One electron on the bare nuclei of C₂H₂ClNO₂ (SMILES O=[N+]([O-])/C=C\Cl)

The 8 nuclei of C₂H₂ClNO₂ are fixed by this idealized Z-matrix, in bohr and degrees:
O1
N2 O1 2.35
O3 N2 2.35 O1 125
C4 N2 2.7 O1 120 O3 180
C5 C4 2.5 N2 125 O1 10
Cl6 C5 3.25 C4 130 N2 0
H7 C4 2.05 N2 111 O1 −170
H8 C5 2.05 C4 120 N2 180
One nonrelativistic electron in ℝ³ has H = −½Δ − Σ Zᵢ/rᵢ in atomic units. We enclose the deepest levels of this ion, C₂H₂ClNO₂⁵³⁺.

Bounds are rounded outwards (lower ones down, upper ones up). Percentages come from the printed numbers.

Near a nucleus Z, the other 7 attract by Φ + U₁ + U₂ + …, where the multipole Uₗ has the angular mean square (Mₗrˡ)²/(2l+1), so M₁ is the field. Its 1s level should be near e = −Z²/2 − Φ. Distances are shown rounded, but all sums use them unrounded.
Cl6: Φ = 8/5.50 + 7/6.14 + 8/8.46 + 6/5.22 + 6/3.25 + 1/7.10 + 1/4.40 ≈ 6.904, so e ≈ −151.404. The fields, 0.57 from C5, 0.26 from O1, 0.22 from C4, 0.19 from N2 and 3 more, combine to M₁ = 1.25; M₂ = 0.237 and M₃ = 0.057.

Cutting space into disjoint balls and their exterior, with Neumann conditions, lowers every level. For a nucleus alone in a ball of radius d, the slopes of hydrogen's regular s and p solutions at Zd give floors, in units of Z²: Cl (d = 0.9) has its first two levels above −0.501×289 and −0.126×289; O (d = 0.6) has no level under −0.509×64; N (d = 0.6) has no level under −0.522×49; C (d = 0.7) has no level under −0.522×36; H (d = 0.6) has no level under −2.557. In O1's ball the others attract by at most Σ Z/(distance − 0.6) ≈ 7/1.75 + 8/3.57 + 6/3.78 + 6/4.72 + 17/4.90 + 1/5.46 + 1/6.76, which rounds up to 13.0. The exterior's potential is harmonic, so it is lowest on some ball's surface. For each ball, here are that attraction, the floors under its first two levels, and the floor under the potential on its surface.
ball | others | first | second | surface
O1 | 13.0 | −45.6 | – | −26.4
N2 | 17.1 | −42.7 | – | −28.8
O3 | 11.5 | −44.1 | – | −24.9
C4 | 16.1 | −34.9 | – | −24.7
C5 | 16.0 | −34.8 | – | −24.6
Cl6 | 8.6 | −153.4 | −45.1 | −27.5
H7 (the worst H) | 14.4 | −17.0 | – | −16.1
So at most one level lies under ρ = −45.6, set by O1's first level, and the ground energy is at least −153.4, against −1458 for the united atom. The balls tried give no ρ a full hartree above the 1s levels of C, N and O, so those aren't enclosed.

With that count, Temple's lower bound lies about σ²/(−45.6 − e) under the energy of a trial function with variance σ². A plain 1s has σ² ≈ M₁²/Z² + 9M₂²/2Z⁴ + 45M₃²/Z⁶. The factor 1 + Σ Uₗ(1/(lZ²) + r/((l+1)Z)), over l ≤ L, cancels those multipoles and gains about 9M₁²/4Z⁴ + 15M₂²/2Z⁶ + 525M₃²/8Z⁸.
Cl6: σ² ≈ 1.25²/289 + 0.237²/18560 + 0.057²/536390 ≈ 0.0054, and with every remainder bounded it is at most 0.0055, costing 0.0055/106 = 5.2×10⁻⁵. Polarizing gains 4.2×10⁻⁵ + 1.7×10⁻⁸ + 3.1×10⁻¹¹, and leaves σ² ≤ 3.3×10⁻⁶, 2.0×10⁻⁸, 1.3×10⁻⁸ for L = 1, 2, 3.

Temple's and Ritz's bounds take 80 ms of interval arithmetic. The table has the level's enclosure without polarization, its widths before rounding as L grows, and the best enclosure.
level | near | L=0 | widths at L=1, 2, 3 | best | width/Φ
1 | Cl6 | [−151.404018, −151.403966] | 3×10⁻⁸, 2×10⁻¹⁰, 1×10⁻¹⁰ | [−151.404008205, −151.404008204] | 1×10⁻⁸%

To more digits Cl6's e is in [−151.4039661, −151.4039660], so level 1 lies between 4.21×10⁻⁵ and 4.23×10⁻⁵ below it. The balls' −153.4 was 1.3% too low.